Rydberg blockade on a 20-site patch of the Lieb lattice, at detuning Δ = −1

20 atoms sit on a square grid of spacing 1 (dots are empty):
  1  2  3  .  .  .
  .  .  4  .  5  .
  .  .  6  7  8  9
  .  . 10  . 11  .
  .  . 12 13 14 15
  .  . 16  . 17  .
 18 19 20  .  .  .
A radius of 1.6 blockades 34 pairs. No such pair may be doubly excited. In units of half the Rabi frequency, H = −Σ σˣᵢ − Δk on the allowed configurations, where k counts excited atoms and Δ = −1. Bound the lowest energy E₀.

Bounds, including those on Hψ/ψ, ⟨k⟩ and the cliques' levels, are rounded outwards (lower ones down, upper ones up). Widths come from the printed bounds.

Keeping the blockade only inside the cliques {1}, {2,3,4}, {5,8,9}, {6,7,10}, {11,13,14}, {12}, {15,17}, {16,19,20}, {18} enlarges the space, which can only lower the energy. Each clique is then a superatom whose drive grows as √size, with lowest level −(−1 + √(1 + 4×3))/2 > −1.303, −(−1 + √(1 + 4×2))/2 = −1 and −(−1 + √(1 + 4×1))/2 > −0.619, so E₀ ≥ −5×1.303 − 1 − 3×0.619 = −9.372.

Off-diagonal elements are ≤ 0, so E₀ ≥ min Hψ/ψ for any ψ > 0 (Barta). The N(k) configurations with k excitations leave at most F(k) atoms free to be excited. Take ψ = 0.5ᵏ. Then Hψ/ψ (last column) is lowest for an excited set that leaves the most free:
k | N | such a set | its free atoms | F | −k/0.5 + k − 0.5F ≥
0 | 1 | {} | {1…20} | 20 | −10
1 | 20 | {1} | {3…20} | 18 | −10
2 | 156 | {1,3} | {5…20} | 16 | −10
3 | 615 | {1,3,18} | {5…17,20} | 14 | −10
4 | 1321 | {1,3,18,20} | {5…15,17} | 12 | −10
5 | 1550 | {1,3,6,18,20} | {5,8,9,11…15,17} | 9 | −9.5
6 | 948 | {1,3,6,12,18,20} | {5,8,9,11,14,15,17} | 7 | −9.5
7 | 276 | {1,3,5,6,12,18,20} | {11,14,15,17} | 4 | −9
8 | 32 | {1,3,5,6,11,12,17,18} | {20} | 1 | −8.5
9 | 1 | {1,3,5,6,11,12,17,18,20} | {} | 0 | −9
So this ψ gives E₀ ≥ −10.00. From above, ψ = 0.4ᵏ weights the rows by N×0.16ᵏ, mostly k = 0 (8.5%), k = 1 (27.2%), k = 2 (34.0%), k = 3 (21.4%), k = 4 (7.4%) and k = 5 (1.4%). The unrounded weights give ⟨k⟩ ≥ 1.966, so E₀ ≤ −(−1 + 2/0.4)⟨k⟩ ≤ −7.86.

Now let ψ be any function of k. Barta gives E₀ ≥ −9.91 if every ratio r(k) = ψ(k+1)/ψ(k) has F(k)r(k) ≤ 9.91 + k − k/r(k−1). Rounding each down:
  r(0) = 9.91/20 → 0.4955
  r(1) = (9.91 + 1 − 1/0.4955)/18 → 0.4939
  r(2) = (9.91 + 2 − 2/0.4939)/16 → 0.4912
  r(3) = (9.91 + 3 − 3/0.4912)/14 → 0.4858
  r(4) = (9.91 + 4 − 4/0.4858)/12 → 0.473
  r(5) = (9.91 + 5 − 5/0.473)/9 → 0.4821
  r(6) = (9.91 + 6 − 6/0.4821)/7 → 0.4949
  r(7) = (9.91 + 7 − 7/0.4949)/4 → 0.6914
  r(8) = (9.91 + 8 − 8/0.6914)/1 → 6.3392
and finally 9.91 + 9 − 9/6.3392 ≈ 17 ≥ 0. This is a tridiagonal eigenproblem with squared off-diagonals (k+1)F(k) = 20, 36, 48, 56, 60, 54, 49, 32, 9. Rayleigh's upper bound replaces F(k) by its mean (k+1)N(k+1)/N(k), giving 20, 2²×156/20 ≈ 31.2, 3²×615/156 ≈ 35.5, 4²×1321/615 ≈ 34.4, 5²×1550/1321 ≈ 29.3, 6²×948/1550 ≈ 22.0, 7²×276/948 ≈ 14.3, 8²×32/276 ≈ 7.42, 9²×1/32 ≈ 2.53.

Or each excited atom brings its own factor:
atoms | neighbours | factor | true occupation ≈
1, 18 | 1: {2} | 0.62 | 0.21
3, 20 | 3: {2,4} | 0.49 | 0.16
2, 19 | 2: {1,3,4} | 0.38 | 0.07
5, 17 | 5: {7,8,9} | 0.48 | 0.12
6, 12 | 6: {4,7,10} | 0.46 | 0.13
9, 15 | 9: {5,8,11} | 0.42 | 0.11
4, 16 | 4: {2,3,6,7} | 0.4 | 0.08
8, 14 | 8: {5,7,9,11} | 0.38 | 0.08
10 | 10: {6,7,12,13} | 0.4 | 0.09
7, 13 | 7: {4,5,6,8,10,11} | 0.42 | 0.05
11 | 11: {7,8,9,13,14,15} | 0.48 | 0.06
Of the 4920 configurations, none is worse than the first of these three:
  {4,8,10,14,16} excited, {1,18} free: 5 − 3/0.4 − 2/0.38 − 2×0.62 ≥ −9.004
  {1,4,8,10,14,16} excited, {18} free: 6 − 1/0.62 − 3/0.4 − 2/0.38 − 0.62 ≥ −8.997
  {4,5,10,11,16,17} excited, {1,18} free: 6 − 3/0.4 − 3/0.48 − 2×0.62 ≥ −8.990
So E₀ ≥ −9.004, against −10.00 with one factor.

Barta's and Rayleigh's bounds, each optimized separately, with parameters counted after symmetry and widths relative to the 8.0037 that driving provably gains:
  ψ(k), from the two tridiagonal eigenvalues (9 parameters): [−9.9003, −7.8769], 25%
  a factor per excited atom (11 parameters): [−8.9499, −7.9922], 12%
  × a function of k (19 parameters, 0.2 s): [−8.6428, −7.9938], 8.1%
  × a factor per free atom (27 parameters, 0.4 s): [−8.0538, −8.0034], 0.63%
  × pair factors at distance 2 in the blockade graph (47 parameters, 2 s): [−8.0371, −8.0035], 0.42%
  eigenvector (all 4920 configurations): [−8.0038, −8.0037]

Eigenvectors also give E₀ ≥ −7.4835 at Δ = −1.25 and −8.5823 at −0.75. By concavity in Δ, the ground state's ⟨k⟩ lies between 4(8.0037 − 7.4835) = 2.0808 and 4(8.5823 − 8.0037) = 2.3144.